A band-filling lower bound for the infinite-U Hubbard model on the two-leg ladder at n = 3/8

Spin-½ electrons move on an infinite one-dimensional lattice with sites A and B in each cell, and the operators c are projected so that no site is doubly occupied. Each cell's bonds, with the far end's cell offset in brackets, are of two types:
  α (legs): A–A(1), B–B(1)
  β (rungs): A–B
Each site has three bonds.

  H = −Σ_bonds t T_ij,

with T_ij = Σ_σ (c†_iσ c_jσ + h.c.) and n_i = n_i↑ + n_i↓. Here t = 1. There are n = 3/8 electrons per site, or 3/4 per cell, and e is the ground-state energy per site. How well does Pauli's principle for the projected operators bound e?

Bounds are rounded outwards (lower ones down, upper ones up), and a tiny safety margin can shift even round values. Gaps and percentages come from the printed numbers.

All sites are equivalent, so a ground state averaged over lattice symmetries and spin rotations has ⟨n_iσ⟩ = 3/16. The projected operators obey {c_iσ, c†_jσ} = δ_ij (1 − n_i,−σ), so a level ε of the hopping matrix holds at most 13/16 of an electron of each spin. For any μ,
  e ≥ 0.375μ + 2 avg f(ε), with f = min(0, τ) and τ = (13/16)(ε − μ),
where avg is the mean over the levels.

At wave number k the levels solve ε² + (4 cos k)ε + 1 + 2 cos 2k = 0. Let w sum the products of t over the walks of j steps from A to each site. By j:
    1: 1 on A(−1), B, A(1). Σw² = 3.
    2: 3 on A; 2 on B(−1), B(1); 1 on A(−2), A(2). Σw² = 19.
    3: 7 on B; 6 on A(−1), A(1); 3 on B(−2), B(2); 1 on A(−3), A(3). Σw² = 141.
    4: 19 on A; 16 on B(−1), B(1); 10 on A(−2), A(2); 4 on B(−3), B(3); 1 on A(−4), A(4). Σw² = 1107.
    5: 51 on B; 45 on A(−1), A(1); 30 on B(−2), B(2); 15 on A(−3), A(3); 5 on B(−4), B(4); 1 on A(−5), A(5). Σw² = 8953.
    6: 141 on A; 126 on B(−1), B(1); 90 on A(−2), A(2); 50 on B(−3), B(3); 21 on A(−4), A(4); 6 on B(−5), B(5); 1 on A(−6), A(6). Σw² = 73789.
The moment M_j = avg ε^j is (−1)^j w at the start, and M_2j = Σw². So M_2 = 3, M_4 = 19, M_6 = 141 and M_8 = 1107, and odd ones vanish.

A site's |t| add up to 3, so x = ε/3 lies in [−1, 1], and any polynomial p(x) ≤ f there gives a bound. It suffices that p ≤ 0 and p ≤ τ, which exact root isolation confirms. The mean of x^j is M_j/3^j.
  μ = −3: τ = 0.8125ε + 2.4375, p = −0.001, and −1.125 + 2(−0.001) gives e ≥ −1.1270.
  μ = −1.7: τ = 0.8125ε + 1.38125, p = −0.347x⁴ + 0.569x³ − 0.228x² − 0.005x − 0.001, and −0.6375 + 2(−0.001 − 0.228 × 1/3 − 0.347 × 19/81) gives e ≥ −0.9543.
  μ = −1.4: τ = 0.8125ε + 1.1375, p = 0.78x⁶ − 0.456x⁵ − 1.289x⁴ + 1.159x³ − 0.139x² − 0.053x − 0.003, and −0.525 + 2(−0.003 − 0.139 × 1/3 − 1.289 × 19/81 + 0.78 × 47/243) gives e ≥ −0.9267.
For the last, with each entry rounded from its exact value:
ε | τ | f | p
−3 | −1.300 | −1.300 | −1.301
−2.25 | −0.691 | −0.691 | −0.691
−1.5 | −0.081 | −0.081 | −0.210
−0.75 | 0.528 | 0 | −0.021
0 | 1.138 | 0 | −0.003
0.75 | 1.747 | 0 | −0.012
1.5 | 2.356 | 0 | −0.002
2.25 | 2.966 | 0 | −0.009
3 | 3.575 | 0 | −0.001

Upper bounds come from trial states. Uncorrelated sites, filled at random, have energy 0. A Fermi sea with one fixed spin direction on each site (a net spin of 0.19 per site) gives e ≤ −0.6766. Matrix-product states of bond dimension 16, 40 and 100 give e ≤ −0.7582, −0.7639 and −0.7651. A gap is the distance from a lower bound to −0.7651, relative to the energy 0.7651 gained over the uncorrelated sites.

Higher degrees use longer walks:
highest degree allowed | μ | lower bound | gap | seconds
2 | −3 | −1.1270 | 47% | 0.2
4 | −1.7 | −0.9543 | 25% | 0.1
6 | −1.4 | −0.9267 | 21% | 0.1
8 | −1.35 | −0.9159 | 20% | 0.1
12 | −1.35 | −0.8993 | 18% | 0.2
16 | −1.35 | −0.8956 | 17% | 0.3
24 | −1.29 | −0.8915 | 17% | 0.5

Without the projection, the degree-24 bound on the free band is −0.9659, a gap of 26%. The table's last row closes 37% of that.

Anderson's bound instead spreads one cell of H − μN over equivalent terms of an operator h on the sites A0 B0 A1 B1 A2 B2, numbered from 1, and takes its lowest level over all particle numbers. Sites are named by position, so B1 is site B of cell 1. The best weights, at μ = −0.42, round to
  h = −2(T_13 + T_24 + T_35 + T_46)/4 − 0.3(T_12 + T_56)/2 − 0.7 T_34 + 0.84(n_3 + n_4)/2.
With 0, 1, 2, … electrons the lowest levels are about 0.00, −0.93, −1.382, −1.381, −1.28, −0.65, 0.84. The proved minimum gives e ≥ [−1.3824 − 0.42 × 0.75]/2 = −0.8487. A separate certificate, not shown, has less rounded coefficients, and its own minimum over all particle numbers gives −0.8485.
Below, n varies, and new upper bounds are from mean-field states.
n | no projection | degree 24 | cluster | upper bound
1/8 | −0.3695 | −0.3686 | −0.3751 | −0.3500
1/4 | −0.7021 | −0.6873 | −0.6689 | −0.5683
3/8 | −0.9659 | −0.8915 | −0.8485 | −0.7651
1/2 | −1.1430 | −0.9757 | −0.8730 | −0.7179
3/4 | −1.3608 | −0.8692 | −0.6428 | −0.5683
7/8 | −1.4228 | −0.6045 | −0.3751 | −0.3500
The cluster beats the degree-24 bound at n = 1/4, 3/8, 1/2, 3/4 and 7/8.

Result: −0.8485 ≤ e ≤ −0.7651, a gap of 11%. The lower bound comes from the separate certificate for the cluster. The best mean-field energy found, −0.6766, is too high by 0.0885 to 0.1719.